Ground state of 5 logarithmic charges on the half-line x > 0 beside 1 fixed charge

5 classical unit charges move on the half-line x > 0, with the pair energy −ln|x − x′|. Each also has the energy U(x) = (1/2)x − 5 ln|x|, from a uniform field and a charge 5 fixed at 0. Find the lowest energy E₀, and how close small clusters come to it from below.

Bounds are rounded outwards (lower ones down, upper ones up). Gaps come from the printed bounds.

With the order fixed, every term is convex, so the energy lies above its tangent plane and a stationary point is that sector's minimum. Following Stieltjes, let y = Π(x − x_i). The force on x_i from the other mobile charges is y″/(2y′), and must equal U′ = 1/2 − 5/x. So xy″ + (−x + 10)y′ vanishes at all 5 zeros of y, and is a multiple of y. The leading power fixes the factor as −5.

The operator acts as x ↦ −x + 10, x² ↦ −2x² + 22x, x³ ↦ −3x³ + 36x², x⁴ ↦ −4x⁴ + 52x³, x⁵ ↦ −5x⁵ + 70x⁴. Matching powers from the top, each coefficient is the one before times −70, −26, −12, −11/2, −2, so y is proportional to the Laguerre polynomial x⁵ − 70x⁴ + 1820x³ − 21840x² + 120120x − 240240, with zeros at 4.824, 8.312, 12.645, 18.229, 25.989.

The energy needs only symmetric functions. The discriminant Π(x_i − x_j)² is 2¹⁸·3⁵·5⁵·7⁴·11·13³, while |y(0)| = 2⁴·3·5·7·11·13 and Σx = 70. So
E₀ = 35 − 29 ln 2 − 7.5 ln 3 − 7.5 ln 5 − 7 ln 7 − 5.5 ln 11 − 6.5 ln 13,
which lies between −48.893611 and −48.893610.

Cluster bounds, for comparison. Averaging over all subsets of m charges, E is 20/(m(m − 1)) times the mean energy of a subset in the weaker field tU, with t = (m − 1)/4. The same equation gives a subset's minimum. The last column is the gap per pair, relative to the unit coupling.
m | t | polynomial | best positions | minimum | factor | lower bound | gap
2 | 1/4 | x² − 28x + 140 | 6.517, 21.483 | −5.38288 | 10 | −53.829 | 49%
3 | 1/2 | x³ − 42x² + 504x − 1680 | 5.593, 12.636, 23.771 | −15.32867 | 10/3 | −51.096 | 22%
4 | 3/4 | 9x⁴ − 504x³ + 9576x² − 72352x + 180880 | 5.121, 9.76, 16.026, 25.094 | −29.84450 | 5/3 | −49.741 | 8.5%